Weighted Anderson clusters for the spin-(1, ½) Heisenberg zigzag ladder with unequal legs

Each cell n ∈ ℤ has spins aₙ and bₙ of lengths 1 and ½ (ħ = 1), and

H = Σₙ [aₙ·bₙ + bₙ·aₙ₊₁ + 0.25 aₙ·aₙ₊₁ + 0.75 bₙ·bₙ₊₁].

Bound the ground-state energy per cell, e, by sharing each coupling among its copies in a finite cluster, equally and then optimally.

Gaps come from the printed, rounded bounds.

If the translates of K add up to H, then e is at least K's lowest level. All bounds are verified and rounded outwards. On the consecutive sites a₁, b₁, a₂, b₂ (written a₁…b₂), equal shares give

K = (1/2) (a₁·b₁ + a₂·b₂) + b₁·a₂ + (1/4) a₁·a₂ + (3/4) b₁·b₂.

For total spin 1, with a₁ + b₁ and a₁ + b₁ + a₂ of lengths (½, ½), (3/2, ½), (½, 3/2) or (3/2, 3/2), the matrix is [[−5/16, √2/3, √2/4, √10/12], [√2/3, −47/48, −1/12, √5/12], [√2/4, −1/12, −13/16, √5/6], [√10/12, √5/12, √5/6, −31/48]]. The sectors of K begin at −1.0625 for total spin 0 (2 multiplets), −1.3963 for 1 (4), −0.874 for 2 (3) and 1.4375 for 3 (1). So e ≥ −1.397.

The lowest multiplet has ⟨a₁·b₁⟩ = −0.16 and ⟨a₂·b₂⟩ = −0.79. To first order, moving part of a positive coupling to a copy with a higher mean raises the level. Optimizing and rounding gives

K = 0.75 a₁·b₁ + 0.25 a₂·b₂ + b₁·a₂ + 0.25 a₁·a₂ + 0.75 b₁·b₂.

For total spin 1, with a₁ + b₁ and a₁ + b₁ + a₂ of lengths (½, ½), (3/2, ½), (½, 3/2) or (3/2, 3/2), the matrix is [[−31/48, √2/3, √2/6, √10/12], [√2/3, −13/16, −1/12, 0], [√2/6, −1/12, −41/48, √5/6], [√10/12, 0, √5/6, −7/16]]. The sectors of K begin at −1.0625 for total spin 0, −1.3125 for 1, −1.128 for 2 and 1.4375 for 3. So e ≥ −1.3125.

Matrix-product states of bond dimension χ give e ≤ −1.162 (χ = 2), −1.178 (χ = 4), −1.190 (χ = 8), −1.193 (χ = 16) and −1.194 (χ = 32 to 48). For 9 of the 15 clusters tried, picked by their results, the table has the lower bound with equal shares, that level's total spin, and the bound with optimized shares. A gap is the distance to −1.194 as a fraction of |e| ≈ 1.194.

cluster | spins | states | equal shares | total spin | gap | optimized | gap | time
a₁…b₂ | 4 | 36 | −1.397 | 1 | 17% | −1.3125 | 9.9% | 0.03 s
b₁…b₃ | 5 | 72 | −1.498 | ½ | 25% | −1.233 | 3.3% | 0.03 s
a₁…b₃ | 6 | 216 | −1.364 | ½ | 14% | −1.232 | 3.2% | 0.08 s
b₁…b₄ | 7 | 432 | −1.427 | 0 | 20% | −1.222 | 2.3% | 0.2 s
a₁…b₄ | 8 | 1296 | −1.324 | 0 | 11% | −1.222 | 2.3% | 0.4 s
b₁…b₅ | 9 | 2592 | −1.343 | ½ | 12% | −1.216 | 1.8% | 0.4 s
a₁…a₅ | 9 | 3888 | −1.238 | 1 | 3.7% | −1.214 | 1.7% | 0.7 s
a₁…b₅ | 10 | 7776 | −1.293 | ½ | 8.3% | −1.209 | 1.3% | 1 s
b₁…b₆ | 11 | 15552 | −1.323 | 0 | 11% | −1.208 | 1.2% | 5 s

So −1.208 ≤ e ≤ −1.194. The lower bound comes from the row b₁…b₆, by a separate certificate that is not printed. Optimized, b₁…b₃ already beats the −1.238 of nine spins with equal shares. On b₁…b₅ optimizing gains 0.127. With the rest kept equal, reweighting aₙ·bₙ and bₙ·aₙ₊₁ alone recovers 97% of the unrounded gain; aₙ·aₙ₊₁ alone, under 0.1%; bₙ·bₙ₊₁ alone, 1% (separate gains need not add up).

On b₁…b₆, the rounded shares below, listed from left to right, prove e ≥ −1.214. This cluster's −1.208 in the table above uses the shares before rounding. At the optimum, some state of the lowest level gives all copies of a term one mean. The means are uncertified.

term | copies' means at equal shares | new shares | common mean at the optimum | trial state
aₙ·bₙ | −0.55, −0.67, −0.43, −0.55, −0.98 | 0.15, 0.31, 0.33, 0.2, 0.01 | −0.591 | −0.594
bₙ·aₙ₊₁ | −0.98, −0.55, −0.43, −0.67, −0.55 | 0.01, 0.2, 0.33, 0.31, 0.15 | −0.591 | −0.594
aₙ·aₙ₊₁ | −0.15, −0.34, −0.34, −0.15 | 0.04, 0.085, 0.085, 0.04 | −0.115 | −0.063
bₙ·bₙ₊₁ | 0.11, −0.03, −0.05, −0.03, 0.11 | 0.06, 0.19, 0.25, 0.19, 0.06 | 0.005 | 0.013

Periodic rings have the uncertified energies per cell −1.2195 for 4 cells (below [−1.208, −1.194]), −1.1905 for 5 (above) and −1.1816 for 6 (above).

With coupling J on bₙ·bₙ₊₁, the cluster a₁…b₂ has these rounded best shares. The upper bounds use χ ≤ 16.

J | equal-share bound | shares of aₙ·bₙ | e ≥ | e ≤
0.375 | −1.457 | 0.9, 0.1 | −1.264 | −1.208
1.125 | −1.401 | 0.55, 0.45 | −1.396 | −1.200
1.5 | −1.625 | 0.5, 0.5 | −1.625 | −1.257
2.25 | −2.1875 | 0.5, 0.5 | −2.1875 | −1.474